One electron on the bare nuclei of C₄H₈S (SMILES CC1(S)CC1)

The 13 nuclei of C₄H₈S are fixed by this idealized Z-matrix, in bohr and degrees:
C1
C2 C1 2.85
S3 C2 3.3 C1 114
C4 C2 2.85 C1 118 S3 145
C5 C4 2.85 C2 60 C1 110
H6 C1 2.05 C2 111 S3 60
H7 C1 2.05 C2 111 S3 −60
H8 C1 2.05 C2 112 S3 180
H9 S3 2.55 C2 98 C1 −65
H10 C4 2.05 C2 119 C5 −110
H11 C4 2.05 C2 119 C5 105
H12 C5 2.05 C2 119 C4 −105
H13 C5 2.05 C2 119 C4 105
One nonrelativistic electron in ℝ³ has H = −½Δ − Σ Zᵢ/rᵢ in atomic units. We enclose the deepest levels of this ion, C₄H₈S⁴⁷⁺.

Bounds are rounded outwards (lower ones down, upper ones up). Percentages come from the printed numbers.

Near a nucleus Z, the other 12 attract by Φ + U₁ + U₂ + …, where the multipole Uₗ has the angular mean square (Mₗrˡ)²/(2l+1), so M₁ is the field. Its 1s level should be near e = −Z²/2 − Φ. Distances are shown rounded, but all sums use them unrounded.
S3: Φ = 6/5.16 + 6/3.3 + 6/5.28 + 6/5.24 + 2×1/5.59 + 1/6.98 + 1/2.55 + 2×1/7.01 + 1/5.51 + 1/5.46 ≈ 6.804, so e ≈ −134.804. The fields, 0.55 from C2, 0.23 from C1, 0.22 from C5, 0.22 from C4 and 8 more, combine to M₁ = 1.25; M₂ = 0.235 and M₃ = 0.068.

Cutting space into disjoint balls and their exterior, with Neumann conditions, lowers every level. For a nucleus alone in a ball of radius d, the slopes of hydrogen's regular s and p solutions at Zd give floors, in units of Z²: S (d = 0.9) has its first two levels above −0.501×256 and −0.127×256; C (d = 0.7) has no level under −0.522×36; H (d = 0.6) has no level under −2.557. In S3's ball the others attract by at most Σ Z/(distance − 0.9) ≈ 6/4.26 + 6/2.4 + 6/4.38 + 6/4.34 + 2×1/4.69 + 1/6.08 + 1/1.65 + 2×1/6.11 + 1/4.61 + 1/4.56, which rounds up to 8.7. The exterior's potential is harmonic, so it is lowest on some ball's surface. For each ball, here are that attraction, the floors under its first two levels, and the floor under the potential on its surface.
ball | others | first | second | surface
C1 | 12.5 | −31.3 | – | −21.1
C2 | 16.9 | −35.7 | – | −25.5
S3 | 8.7 | −137.0 | −41.3 | −26.5
C4, C5 | 13.4 | −32.2 | – | −22.0
H9 (the worst H) | 14.2 | −16.8 | – | −15.9
So at most one level lies under ρ = −41.3, set by S3's second level, and the ground energy is at least −137, against −1152 for the united atom. The balls tried give no ρ a full hartree above the 1s levels of C, so those aren't enclosed.

With that count, Temple's lower bound lies about σ²/(−41.3 − e) under the energy of a trial function with variance σ². A plain 1s has σ² ≈ M₁²/Z² + 9M₂²/2Z⁴ + 45M₃²/Z⁶. The factor 1 + Σ Uₗ(1/(lZ²) + r/((l+1)Z)), over l ≤ L, cancels those multipoles and gains about 9M₁²/4Z⁴ + 15M₂²/2Z⁶ + 525M₃²/8Z⁸.
S3: σ² ≈ 1.25²/256 + 0.235²/14564 + 0.068²/372827 ≈ 0.0061, and with every remainder bounded it is at most 0.0062, costing 0.0062/93.5 = 6.6×10⁻⁵. Polarizing gains 5.4×10⁻⁵ + 2.5×10⁻⁸ + 7.1×10⁻¹¹, and leaves σ² ≤ 4.2×10⁻⁶, 3.5×10⁻⁸, 2.2×10⁻⁸ for L = 1, 2, 3.

Temple's and Ritz's bounds take 0.1 s of interval arithmetic. The table has the level's enclosure without polarization, its widths before rounding as L grows, and the best enclosure.
level | near | L=0 | widths at L=1, 2, 3 | best | width/Φ
1 | S3 | [−134.804550, −134.804483] | 4×10⁻⁸, 4×10⁻¹⁰, 2×10⁻¹⁰ | [−134.804537802, −134.804537800] | 3×10⁻⁸%

To more digits S3's e is in [−134.8044838, −134.8044837], so level 1 lies between 5.40×10⁻⁵ and 5.42×10⁻⁵ below it. The balls' −137 was 1.6% too low.